Lehmann's bounds on two ¹A₁′ levels of BeH₃⁵⁺ (centred triangle, R = 0.8 bohr)

Two electrons move in the continuum around fixed nuclei: H(1), H(2) and H(3) form an equilateral triangle, at a distance R from Be at its centre, where R = 0.8. In atomic units Ĥ = h₁ + h₂ + 1/r₁₂, with h = −∇²/2 − 4/r_Be − 1/r_H(1) − 1/r_H(2) − 1/r_H(3). Energies omit the nuclear repulsion, 3·4/0.8 + 3·1/1.386 ≈ 17.165. The point group is D3h, with Be at (0, 0, 0), H(1) at (0.80, 0, 0), H(2) at (−0.40, 0.69, 0) and H(3) at (−0.40, −0.69, 0). In the sector ¹A₁′ (totally symmetric), the levels are E₀ ≤ E₁ ≤ …, with each multiplet counted once. Enclose the lowest few together.

Energy bounds are rounded outwards (lower ones and ρ down, upper ones up), and certified gaps are rounded up. The height above E₀ and its percentage come from the printed bounds.

The states of h below −2 are counted by the eigenvalues above 1 of its Birman–Schwinger kernel. Expanding that in 1540 Sturmians, with a bound on the rest, shows that eigenvalue number 15 is at most 0.895, so there are only 14: 4×a₁′ + 3×e′ + 2×a₂″ + e″. Gaussian orbitals |i⟩ approximate those, and 3×e′ + 2×a₂″ + 3×a₁′ + e″ more, marked °, allow for correlation. Bounds on their residuals prove h ≥ Σ eᵢ|i⟩⟨i| − 2(1 − P), where P projects on all 27. These are the main ones used below, with their radius about the centre of charge, their mean inverse distance from each kind of centre (which shows where they sit) and their e:

orbital | √⟨r²⟩ | ⟨1/r_Be⟩ | ⟨1/r_H(1)⟩ | e
1a₁′ | 0.426 | 4.02 | 1.25 | −11.741
1e′ | 0.981 | 1.31 | 1.20 | −5.230
2a₁′ | 1.22 | 1.43 | 0.97 | −4.567
3a₁′ | 1.7 | 0.72 | 0.69 | −2.592
4a₁′ | 2.5 | 0.67 | 0.52 | −2.229
5a₁′° | 1.5 | 1.08 | 1.31 | −0.823
6a₁′° | 1.8 | 1.26 | 0.85 | −0.650

Without repulsion a configuration has its bare energy, the sum of its e. A state with an electron outside P is only known to lie above −11.741 − 2 = −13.741, a ceiling on every bound from these orbitals. Bazley's projection restores part of the repulsion: by Cauchy–Schwarz, 1/r₁₂ is at least the operator that is (Q r₁₂ Q)⁻¹ on a set Q of configurations and 0 elsewhere, so that replacement lowers every level.

Alone in Q, a configuration is lifted by 1/⟨r₁₂⟩, which is less than its true ⟨1/r₁₂⟩, while the others stay at their bare energies. The lowest few are:

sector | configuration | bare | ⟨r₁₂⟩ | bare + 1/⟨r₁₂⟩ | ⟨1/r₁₂⟩
¹A₁′ | (1a₁′)² | −11.741 − 11.741 = −23.482 | 0.5402 | −21.63 | 2.52
¹A₁′ | 1a₁′ 2a₁′ | −11.741 − 4.567 = −16.308 | 1.182 | −15.46 | 1.27
¹A₁′ | 1a₁′ 3a₁′ | −11.741 − 2.592 = −14.333 | 1.655 | −13.73 | 0.721
¹A₁′ | 1a₁′ 4a₁′ | −11.741 − 2.229 = −13.970 | 2.360 | −13.55 | 0.612
¹A₁′ | 1a₁′ 5a₁′° | −11.741 − 0.823 = −12.564 | 1.318 | −11.81 | 1.09
¹A₁′ | 1a₁′ 6a₁′° | −11.741 − 0.650 = −12.391 | 1.486 | −11.72 | 1.17
¹A₁′ | (1e′)² | −5.230 − 5.230 = −10.460 | 1.221 | −9.64 | 1.17

That projection supplies a ρ ≤ Eₙ. Take the lowest n Ritz functions ψ of K correlated Gaussians, with upper bounds λ and residuals r = (Ĥ − λ)ψ. If their matrix of (Ĥ − x)(Ĥ − ρ) has k negative eigenvalues, then at least k levels lie between x and ρ, so Eₙ₋ₖ > x. That is Lehmann's bound. Even with half its kinetic energy, h is certified to stay above −21. So with T the electrons' kinetic energy and any s > 0, Ĥ + c ≥ (T + s)/2 for c = 42 + s/2. Dividing the product by Ĥ + c gives a weighted bound, in which (ρ + c)μ takes the place of ‖r‖² when x is near λ, for a certified μ ≥ 2⟨r|(T + s)⁻¹|r⟩. For comparison, "one by one" estimates the gap from applying that to single functions from the top down, each taking as its ρ the better of the result for the level above and Bazley's bound on it.

¹A₁′ has 7·8/2 (a₁′⊗a₁′) + 6·7/2 (e′⊗e′) + 4·5/2 (a₂″⊗a₂″) + 2·3/2 (e″⊗e″) = 62 configurations. With Q made from the lowest orbitals:

orbitals | size of Q | E₀ ≥ | E₁ ≥ | E₂ ≥
1 | 1 | −21.631 | −16.308 | −14.333
3 | 2 | −21.616 | −16.308 | −14.333
4 | 3 | −21.610 | −16.308 | −14.333
5 | 5 | −21.529 | −15.380 | −14.333
8 | 10 | −21.528 | −15.379 | −13.970
14 | 20 | −21.502 | −15.339 | ceiling
20 | 37 | −21.472 | −15.325 | ceiling
27 | 62 | −21.273 | −15.192 | ceiling

Take n = 2, ρ = −13.741, s = 10 and c = 47. In brackets is each Ritz value's gap to its weighted lower bound, with both rounded outwards:

K | λ₀ | λ₁ | seconds
4 | −20.800 (6.677) | −14.789 (8.573) | 0.5
8 | −21.035 (0.605) | −15.041 (3.858) | 1.1
16 | −21.096 (0.124) | −15.113 (0.745) | 2.4
32 | −21.106 (0.016) | −15.126 (0.097) | 6.4
64 | −21.1074 (0.0014) | −15.1279 (0.0094) | 21
128 | −21.10754 (0.00013) | −15.12811 (0.00088) | 75

At K = 128, the certified gaps compare with the estimates from the matrix's diagonal alone:

level | ‖r‖²/(ρ − λ) | unweighted gap | μ(ρ + c)/(ρ − λ) | weighted gap | one by one
E₀ | 1.74/7.36654 ≈ 0.24 | 0.24 | 2.56×10⁻⁵·33.259/7.36654 ≈ 0.00012 | 0.00013 | 0.00014
E₁ | 1.74/1.38711 ≈ 1.3 | 1.3 | 3.61×10⁻⁵·33.259/1.38711 ≈ 0.00087 | 0.00088 | 0.00087

level | leading configurations (uncertified) | best enclosure | height above E₀
E₀ | (1a₁′)² 98% | [−21.10767, −21.10754] | —
E₁ | 1a₁′ 2a₁′ 94% | [−15.12899, −15.12811] | [5.97855, 5.97956] (±0.0084%)